Inner projections for two particles on a 3-sphere, with dipolar repulsion

Two spin-½ fermions on the surface of a 3-sphere in ℝ⁴ have H = −½(∇₁² + ∇₂²) + V, with V = 5/r³ along the chord r, for unit radius. E is the second level of symmetry ³Dᵉ, whose states are functions of r times x₁y₁ − x₂y₂.

Bounds are rounded outwards (lower ones down, upper ones up). Gaps come from the printed numbers.

Write the state as f(r) times the free state with orbital momenta 0 and 2. On f, H = 4 + K + V, and means ⟨…⟩ have the weight r⁴(4 − r²)^(3/2) on [0, 2]. Here Krᵏ = ¼k(k + 8) rᵏ − k(k + 3) rᵏ⁻², so Kr = −4/r + (9/4)r and Kr² = −10 + 5r². Its levels are 0, 5, 12, 21, … ⟨Krᵏ⟩ = 0 and ⟨r⟩ = μ = (4096/945)/π ≈ 1.379680 give ⟨r⁻¹⟩ = (9/16)μ, ⟨r²⟩ = 2, ⟨r³⟩ = (24/11)μ, ⟨r⁴⟩ = 14/3, ⟨r⁵⟩ = (768/143)μ, ⟨r⁶⟩ = 12 and ⟨r⁷⟩ = (2048/143)μ.

Schwarz's inequality gives V ≥ |g⟩⟨g|/⟨g²/V⟩ for any g. Choosing g = (K − ε)f makes this weaker repulsion solvable: it lifts as many of K's levels above ε as the quadratic form G = ⟨fg⟩ + ⟨g²/V⟩ has negative directions. Try f = 1 − (1/2)r², with Kf = 5 − (5/2)r² and 1/V = r³/5:
⟨f²⟩ = ⟨1 − r² + (1/4)r⁴⟩ = 1 − 2 + 7/6 = 1/6
⟨r³f²⟩ = ⟨r³ − r⁵ + (1/4)r⁷⟩ = (24/11)μ − (768/143)μ + (512/143)μ = (56/143)μ.
So G ≈ 0.10806(ε − 5)² − 0.16667(ε − 5), negative from 5.000 to 6.542. Hence E − 4 ≥ 6.542.

At ε = 8.38, one of two levels must be lifted:
f = 1 − 3.216r + 1.668r²
g = 12.864/r − 25.06 + 19.71408r − 5.63784r²
⟨fg⟩ ≈ −0.4494263
⟨g²/V⟩ ≈ 0.4494148.
G ≈ −0.0000115 < 0, so E − 4 ≥ 8.38. Bazley's projection on 2, 3, 4, 8 and 16 of K's eigenfunctions gives 7.492, 8.539, 8.680, 8.70701 and 8.707125.

Building f from the first n of 1, r, r², …, with Rayleigh–Ritz in the same, encloses E − 4. Gaps are relative to V's shift of this level, about 3.71.
n | lower | upper | gap | time
3 | 8.38 | 9.06 | 18% | 10 ms
4 | 8.7038 | 8.7108 | 0.19% | 20 ms
6 | 8.70703 | 8.70718 | 0.0040% | 20 ms
8 | 8.707134 | 8.707165 | 0.00084% | 30 ms
12 | 8.70714175 | 8.70714202 | 7.3×10⁻⁶% | 60 ms
16 | 8.707141955 | 8.707141970 | 4.0×10⁻⁷% | 0.12 s
So 12.707141955 ≤ E ≤ 12.707141970.